A static Holstein distortion of the spinless t–V model on the sawtooth chain at n = 1/2

Spinless fermions move on an infinite one-dimensional lattice with sites A, B, C and D in each cell. Each cell's bonds, with the far end's cell offset in brackets, are of two types:
  α (base): A–C, C–A(1)
  β (teeth): A–B, B–C, C–D, D–A(1)
Coordination numbers are 4 for A and C, and 2 for B and D.

  H = Σ_bonds [−t T_ij + V q_i q_j],

with T_ij = c†_i c_j + h.c. and q_i = n_i − ½. Here t = 1 and V = 2. There are n = 1/2 fermions per site, or 2 per cell, and e is the ground-state energy per site. A static distortion adds u n_i to H on B, and subtracts it on D, at an elastic cost Ku² per site, with |u| ≤ 4. For which K does the minimum of Φ = e(u) + Ku² provably lie at u ≠ 0, and where?

Bounds on e, Φ and |u| are rounded outwards (lower ones down, upper ones up), and the limits on K down. Gaps come from the printed numbers.

Lower bounds come from Anderson's argument. In a symmetry-averaged state equivalent terms have equal means, so one cell of H − μ Σ q_i has the same mean as any cluster operator h with the same total coefficient for each type of term. That mean is at least the lowest level of h over all particle numbers. The equivalent sites are A ~ C and B ~ D. At u ≠ 0 only the symmetries that keep the distortion count, so some types split. The coefficients are optimized on the sites A0 B0 C0 D0 A1 B1, and then on A0 B0 C0 D0 A1 B1 C1 D1 A2 B2 C2 D2 A3, in 3 s a point. Sites are named by position, so B1 is site B of cell 1. Upper bounds are from matrix-product states of bond dimension up to 43. The gap between the two is given relative to the energy 0.9723 that the undistorted trial state gains over uncorrelated sites, filled at random. At u = 0 these have energy 0.

At u = 0, with sites numbered from 1 as listed, the coefficients on six sites, at μ = 1.03, round to
  h = −0.6 T_13 − 1.4 T_35 − 0.13 T_12 − 0.78 T_23 − 1.88 T_34 − 1.19 T_45 − 0.02 T_56 + 2.81 q_1 q_3 + 1.19 q_3 q_5 + 2.27 q_1 q_2 + 3.07 q_2 q_3 + 1.48 q_3 q_4 + 1.01 q_4 q_5 + 0.17 q_5 q_6 − 0.36 q_1 − 0.8 q_3 − 0.9 q_5 − 0.44 q_2 − 1.67 q_4 + 0.05 q_6.
With 0, 1, 2, … fermions the lowest levels are about 5.06, −1.95, −3.950, −3.949, −3.949, −3.81, 0.94. The proved minimum gives e ≥ −3.9496/4 = −0.9874. A separate certificate, not shown, has less rounded coefficients, and its own minimum over all particle numbers gives −0.9873.

At u = 2, the coefficients on six sites, at μ = 0.09, round to
  h = −T_13 − T_35 + 0.06 T_12 − 1.14 T_23 − 0.92 T_56 − 1.16 T_34 − 0.84 T_45 + 2 q_1 q_3 + 2 q_3 q_5 + 1.38 q_1 q_2 + 2.74 q_2 q_3 − 0.12 q_5 q_6 + 2.38 q_3 q_4 + 1.62 q_4 q_5 + 0.79 q_2 + 1.12 q_6 − 2.09 q_4 + 0.1 q_1 + 0.05 q_3 − 0.33 q_5.
The levels are about 3.18, −3.02, −4.822, −4.824, −4.53, −2.91, 2.82. The proved minimum gives e ≥ −4.8242/4 ≥ −1.2061. A separate certificate with less rounded coefficients gives −1.2059.

The table's other lower bounds, including all those on 13 sites, come from separate certificates that are not shown. Unless stated otherwise, what follows uses the better lower bound in each row.
u | lower bound, 6 sites | lower bound, 13 sites | upper bound | gap
0 | −0.9873 | −0.9744 | −0.9723 | 0.22%
0.25 | −0.9915 | −0.9785 | – | –
0.5 | −1.0043 | −0.9901 | −0.9878 | 0.24%
1 | −1.0526 | −1.0327 | −1.0311 | 0.16%
1.5 | −1.1224 | −1.0968 | −1.0958 | 0.10%
2 | −1.2059 | −1.1767 | −1.1757 | 0.10%
2.5 | −1.2992 | −1.2678 | −1.2664 | 0.14%
3 | −1.3997 | −1.3668 | −1.3649 | 0.20%
4 | −1.6159 | −1.5803 | – | –

The lattice distorts if some trial state has Φ below the lower bound at u = 0:
  u = 0.5: (−0.9744 + 0.9878)/0.5² proves it for K < 0.053
  u = 1: (−0.9744 + 1.0311)/1² proves it for K < 0.056
  u = 1.5: (−0.9744 + 1.0958)/1.5² proves it for K < 0.053
  u = 2: (−0.9744 + 1.1757)/2² proves it for K < 0.050
  u = 2.5: (−0.9744 + 1.2664)/2.5² proves it for K < 0.046
  u = 3: (−0.9744 + 1.3649)/3² proves it for K < 0.043
So u ≠ 0 for every K < 0.056. The bound from six sites would reach K < 0.048. If the trial energy at u = 0 were exact, the limit would be 0.062.

A symmetry reverses u, and e is concave in u since H is linear in it. So between grid points e lies above the chords of the lower bounds. At K = 0.045 the best trial state has Φ ≤ −1.1757 + 0.045 × 2² ≤ −0.9957.
range of u | slope of the chord | Φ is at least | verdict
0 to 0.25 | −0.0164 | −0.9759 | excluded
0.25 to 0.5 | −0.0464 | −0.9789 | excluded
0.5 to 1 | −0.0852 | −0.9879 | excluded
1 to 1.5 | −0.1282 | −0.9959 | possible
1.5 to 2 | −0.1598 | −0.9990 | possible
2 to 2.5 | −0.1822 | −0.9968 | possible
2.5 to 3 | −0.198 | −0.9866 | excluded
3 to 4 | −0.2135 | −0.9618 | excluded
Solving for the crossings, and rounding outwards, leaves 1.37 ≤ |u| ≤ 1.48 or 1.5 ≤ |u| ≤ 2.18.

At K = 0.031, u = 3 gives Φ ≤ −1.0859, which leaves 2.87 ≤ |u| ≤ 3.96. At K = 0.09, u = 0 gives Φ ≤ −0.9723, which leaves |u| ≤ 0.34. At K = 0.3, u = 0 gives Φ ≤ −0.9723, which leaves |u| ≤ 0.12.